Moment hierarchy for a compass-type model on the J₁–J₂ simple cubic lattice, K = (1, 1)

Spins 1/2 with Pauli matrices σ = (X, Y, Z) sit on the infinite J₁–J₂ simple cubic lattice. Its 3D cell has two sites (A1, A2), and A2(0,1,0) is A2 shifted by (0,1,0) cells. Each cell's 18 bonds form two symmetry classes:
class 1, K₁ = 1: x-bonds A1–A2, A1–A2(0,1,0), A1–A2(0,0,−1), A1–A2(−1,1,0), A1–A2(−1,0,−1), A1–A2(−1,1,−1) (first neighbours, making a connected net)
class 2, K₂ = 1: y-bonds A1–A1(1,0,0), A1–A1(0,1,0), A1–A1(0,0,1), A1–A1(1,−1,0), A1–A1(1,0,1), A1–A1(0,1,1); z-bonds A2–A2(1,0,0), A2–A2(0,1,0), A2–A2(0,0,1), A2–A2(1,−1,0), A2–A2(1,0,1), A2–A2(0,1,1) (second neighbours, making separate nets)
H = Σ K σᵞᵢσᵞⱼ counts each bond once. Here γ is the bond's own axis. Bound the ground-state energy per site, e.

Bounds and proved ranges are rounded outwards (lower ends down, upper ends up). Gaps and percentages come from the printed numbers.

Let k₁, k₂ be the means of ⟨σᵞσᵞ⟩ over each class. Then e = 3k₁ + 6k₂. A symmetry that permutes the bonds' axes permutes X, Y and Z with them, by a rotation that includes time reversal if the permutation is odd. Squares give a first bound. Products are symmetrized, so that anticommuting strings cancel, and a string outside H is bounded by ±1.
Call A1 site 0 and A2, A2(0,1,0), A2(0,0,−1), A2(−1,1,0), A2(−1,0,−1), A2(−1,1,−1), A1(1,0,0), A1(−1,0,0), A1(0,1,0), A1(0,−1,0), A1(0,0,1), A1(0,0,−1), A1(1,−1,0), A1(−1,1,0), A1(1,0,1), A1(−1,0,−1), A1(0,1,1), A1(0,−1,−1) sites 1 to 18, with T₁ = X₀X₁+X₀X₂+X₀X₃+X₀X₄+X₀X₅+X₀X₆ and T₂ = Y₀Y₇+Y₀Y₈+Y₀Y₉+Y₀Y₁₀+Y₀Y₁₁+Y₀Y₁₂+Y₀Y₁₃+Y₀Y₁₄+Y₀Y₁₅+Y₀Y₁₆+Y₀Y₁₇+Y₀Y₁₈. For V = 9.29 + T₁ + 0.85 T₂,
  0 ≤ V² = 86.3041 + 18.58 T₁ + 15.793 T₂ + T₁² + 1.7 T₁T₂ + 0.7225 T₂².
On average T₁ = 6k₁, T₂ = 12k₂, T₁² ≤ 36, T₁T₂ = 0 and T₂² ≤ 96 + 48k₂, so 111.48 k₁ + 224.196 k₂ ≥ −191.6641.
Multiplying by 0.02676 gives e ≥ −5.12894 + R, with the remainder R = 0.0168 k₁ + 0.00052 k₂ (rounded away from zero). Since k₁ ≥ −1 and k₂ ≥ −1, R ≥ −0.01732. So e ≥ −5.1463.

Any state bounds e from above. These repeat a unit along the given cell vectors, perhaps with commuting or disjoint gates on top, so that interval arithmetic can evaluate them on the infinite lattice.
optimized unit | repeated by | e ≤
two unentangled spins | (1,0,0) (0,1,0) (0,0,1) | −3 + 10⁻⁶
two spins with 18 commuting gates exp(−iθSᶻSᶻ), one a bond, in local axes | (1,0,0) (0,1,0) (0,0,1) | −3.1870
one 16-site cluster | (2,0,2) (1,−1,−1) (0,2,0) | −3.0771
one 16-site cluster joined by four 4-site gates | (2,0,0) (1,0,2) (1,−2,0) | −3.1075

The matrix ⟨P†Q⟩ over any list of operators is positive semidefinite in every state. A ground state averaged over symmetries keeps its energy, so entries can be equated under translations and 96 point operations, and many vanish or coincide by spin symmetries and time reversal. Optimizing over the remaining entries, or moments, is a semidefinite program, whose dual certificate is verified in interval arithmetic. The list is centred on A1, with 1 included, and reach is the sum of an operator's sites' distances from the centre, in bonds. For example, with A1, A2, A1(1,0,0), A2(0,1,0) as sites 0 to 3, the matrix's real part includes
P \ Q | X₀ | X₁ | X₃ | iZ₀Y₂
X₀ | 1 | k₁ | k₁ | k₂
X₁ | k₁ | 1 | ⟨X₁X₃⟩ | 0
X₃ | k₁ | ⟨X₁X₃⟩ | 1 | 0
iZ₀Y₂ | k₂ | 0 | 0 | 1

rung | operators added (how many) | moments | e ≥ | relative gap to −3.1870 | uncertified k₁, k₂ | seconds
1 | X, Y, Z to reach 1 (57); H's own bond strings to reach 1 (18) | 15 | −3.9025 | 22% | −0.85, −0.22 | <0.1
2 | X, Y, Z to reach 2 (279); H's own bond strings to reach 2 (78) | 108 | −3.9025 | 22% | −0.85, −0.22 | 0.2
3 | other Pauli strings on bonds to reach 2 (624) | 530 | −3.2536 | 2.1% | −0.91, −0.09 | 2
4 | other Pauli strings on bonds to reach 3 (2112) | 1933 | −3.2344 | 1.5% | −0.92, −0.08 | 27

Starting from rung 3's −3.2536, each group of operators is either dropped or extended by one shell, and the extensions' gains were used to choose rung 4:
operators | e ≥ if dropped | next reach (how many) | moments | e ≥ if extended
X, Y, Z | −3.4128 | not run | – | –
H's own bond strings | −3.2536 | 3 (264) | 813 | −3.2536
other Pauli strings on bonds | −3.9025 | 3 (2112) | 1933 | −3.2344
Dropping other Pauli strings on bonds costs most, 0.6489 or 974% of that rung's gap. Of the extensions that were run, that of other Pauli strings on bonds gains most, 0.0192 or 29% of that rung's gap.

Rung 4 raises the −5.1463 worked out above to −3.2344, with a separate certificate that isn't printed. So −3.2344 ≤ e ≤ −3.1870, which is 0.1870 to 0.2344 below the unentangled state's −3. Minimizing and maximizing a mean under rung 3 and e ≤ −3.1870 bounds it too.
symmetry-averaged mean | rung 4, uncertified | best trial state | proved range
k₁ | −0.921 | −0.953 | −0.980 to −0.781
k₂ | −0.079 | −0.055 | −0.141 to −0.041

At other values of K₂, rung 3 and a state with commuting gates, its repeating unit and angles chosen afresh for each row, give these bounds, beside the rung's uncertified means:
K₂ | e ≥ | e ≤ | relative gap | k₁ | k₂
0.25 | −3.0163 | −3.0144 | 0.063% | −0.99 | −0.02
0.5 | −3.0633 | −3.0535 | 0.32% | −0.98 | −0.04
0.75 | −3.1413 | −3.1122 | 0.94% | −0.95 | −0.06
1.25 | −3.4071 | −3.2750 | 4.0% | −0.84 | −0.12
1.5 | −3.6133 | −3.3740 | 7.1% | −0.73 | −0.16
2 | −4.2490 | −4.0963 | 3.7% | −0.34 | −0.27